22 strictly correlated dipoles in a Gaussian dot with an exponential core

In the continuous plane, 22 dipoles have a density ρ that is the sum of a part ∝ exp(−2r), holding 6, and a part ∝ exp(−r²/25), holding 16. Pairs at distance d repel with w = 1/d³. V is the least mean repulsion of any plan, a joint distribution of the 22 positions with density ρ.

Bounds on V are rounded outwards (lower ones down, upper ones up), and percentages come from the printed numbers unless stated otherwise.

A first bound uses only ∫r²ρ = 6·1.5 + 16·25 = 409. As Σ_{i<j} d² = 22Σ|r_i|² − |Σr_i|², the mean d² of the 231 pairs is at most (2/21)·409 ≈ 38.95, and since w is falling and convex in d², V is at least 231 times w at that d²: V ≥ 0.95.

Upper bounds. The mean number N(r) within r is 1, 2, … at r = 0.347, 0.550, 0.748, 0.958, 1.19, 1.45, 1.74, 2.06, 2.40, 2.74, 3.09, 3.45, 3.80, 4.17, 4.55, 4.95, 5.39, 5.89, 6.47, 7.21, 8.33. Cut ρ into 2200 thin annuli of equal weight, deal them into 100 equally likely configurations, optimize each one's angles and rotate it at random. Placing dipoles at N(r) = t, 1 + t, 2 + t, … for 0 < t < 1 gives V ≤ 24.129, the zigzag t, 2 − t, 2 + t, 4 − t, 4 + t, … gives 22.578, and annealing the deal gives 22.261 (15 s).

Lower bounds. Suppose w ≥ g = u(r) + u(r′) + Σ_{l≤L} K_l(r, r′) cos lθ at all radii and mutual angles θ, where each kernel K_l is positive semidefinite. Summed over all pairs and self-pairs, its term is a sum of squared multipole moments, which average at least those of ρ (zero for l > 0). So V ≥ 21∫ρu + ½∬ρρK₀ − ½Σ∫ρK_l(r, r). A semidefinite program finds g in 22 radial splines, and interval arithmetic checks it everywhere, lowering it slightly where needed. Gaps to the best plan are relative to its repulsion:
L | unknowns | V ≥ | gap | time | g at r = r′ = 3.1
0 | 253 | 11.012 | 51% | 6 s | 0.00420
1 | 506 | 18.258 | 18% | 12 s | 0.01163 + 0.01346 cos θ
2 | 759 | 20.859 | 6.3% | 15 s | 0.02187 + 0.03102 cos θ + 0.01334 cos 2θ
3 | 1012 | 21.822 | 2.0% | 18 s | 0.03336 + 0.05048 cos θ + 0.02865 cos 2θ + 0.01075 cos 3θ
4 | 1265 | 22.059 | 0.91% | 24 s | 0.04338 + 0.06707 cos θ + 0.04172 cos 2θ + 0.02066 cos 3θ + 0.00682 cos 4θ
6 | 1771 | 22.146 | 0.52% | 30 s | 0.05368 + 0.08432 cos θ + 0.05575 cos 2θ + 0.03174 cos 3θ + 0.01498 cos 4θ + 0.00537 cos 5θ + 0.00115 cos 6θ
8 | 2277 | 22.161 | 0.45% | 58 s | 0.05416 + 0.08524 cos θ + 0.05660 cos 2θ + 0.03240 cos 3θ + 0.01565 cos 4θ + 0.00592 cos 5θ + 0.00149 cos 6θ + 0.00025 cos 7θ + 0.00004 cos 8θ
12 | 3289 | 22.163 | 0.44% | 120 s | 0.05412 + 0.08506 cos θ + 0.05624 cos 2θ + 0.03213 cos 3θ + 0.01560 cos 4θ + 0.00597 cos 5θ + 0.00155 cos 6θ + 0.00031 cos 7θ + 0.00017 cos 8θ + 0.00029 cos 9θ + 0.00026 cos 10θ + 0.00010 cos 11θ + 0.00002 cos 12θ

So 22.163 ≤ V ≤ 22.261. What follows is uncertified. In the best plan, multipole fluctuations account for 8% of the unrounded gap (l = 0), 9% (l = 1), 6% (l = 2), 3% (l = 3) and 2% (l = 5). The rest is any other l, w − g on the plan's pairs, and discretization.

The bound's derivative approximates the Kantorovich potential v = δV/δρ; a trap −v would balance the repulsion. The last three columns are averages over the best plan, for a dipole at r and for the count within r:
r | N(r) | ρ | v − v(10) | outward force | distance to nearest neighbour | count's variance
0.14 | 0.21 | 3.1 | 19.0 | 13 | 0.69 | 0.2
0.25 | 0.58 | 2.5 | 17.3 | 19 | 0.66 | 0.2
0.73 | 2.91 | 1.1 | 8.27 | 14 | 0.76 | 0.1
1.2 | 5.04 | 0.54 | 3.92 | 5.7 | 1.0 | 0.5
1.9 | 7.51 | 0.26 | 1.65 | 1.6 | 1.5 | 0.6
2.7 | 9.87 | 0.17 | 0.818 | 0.64 | 1.8 | 0.7
3.5 | 12.15 | 0.13 | 0.472 | 0.30 | 2.3 | 0.4
4.3 | 14.35 | 0.098 | 0.292 | 0.16 | 2.8 | 1.2
5.3 | 16.80 | 0.066 | 0.163 | 0.097 | 3.1 | 0.3
6.5 | 19.05 | 0.038 | 0.0801 | 0.052 | 3.5 | 0.9
9.1 | 21.42 | 0.0074 | 0.00983 | 0.014 | 5.1 | 0.6
10 | 21.71 | 0.0037 | 0 | 0.0092 | 5.7 | 0.3

How closely the rounded series for g follow w at r = r′ = 3.1:
θ | w | L = 1 | L = 2 | L = 4 | L = 12
15° | 1.88683 | 0.02463 | 0.06339 | 0.16231 | 0.21634
30° | 0.24201 | 0.02329 | 0.05540 | 0.11891 | 0.14127
45° | 0.07487 | 0.02115 | 0.04380 | 0.06938 | 0.07223
60° | 0.03357 | 0.01836 | 0.03071 | 0.03199 | 0.03286
75° | 0.01860 | 0.01511 | 0.01835 | 0.01341 | 0.01828
90° | 0.01187 | 0.01163 | 0.00853 | 0.00848 | 0.01186
105° | 0.00840 | 0.00815 | 0.00229 | 0.00791 | 0.00839
120° | 0.00646 | 0.00490 | −0.00031 | 0.00624 | 0.00626
150° | 0.00466 | −0.00003 | 0.00168 | 0.00275 | 0.00464
180° | 0.00420 | −0.00183 | 0.00419 | 0.00419 | 0.00410

Each program's dual is a relaxed pair distribution. In any plan 22 + 2⟨Σ_{i<j} cos lθ⟩ is a mean square, but these distributions need to keep it nonnegative only for l ≤ L:
l | L = 1 | L = 2 | L = 4 | L = 12 | plan
1 | 0.4 | 0.1 | 0.04 | 0.2 | 0.1
2 | −426 | 1.1 | 1.7 | 1.4 | 2.8
3 | 79 | −386 | 0.7 | 2.1 | 1.6
4 | 443 | 107 | 12 | 5 | 7
5 | −70 | 39 | −226 | 8 | 12
6 | −356 | 357 | 149 | 39 | 57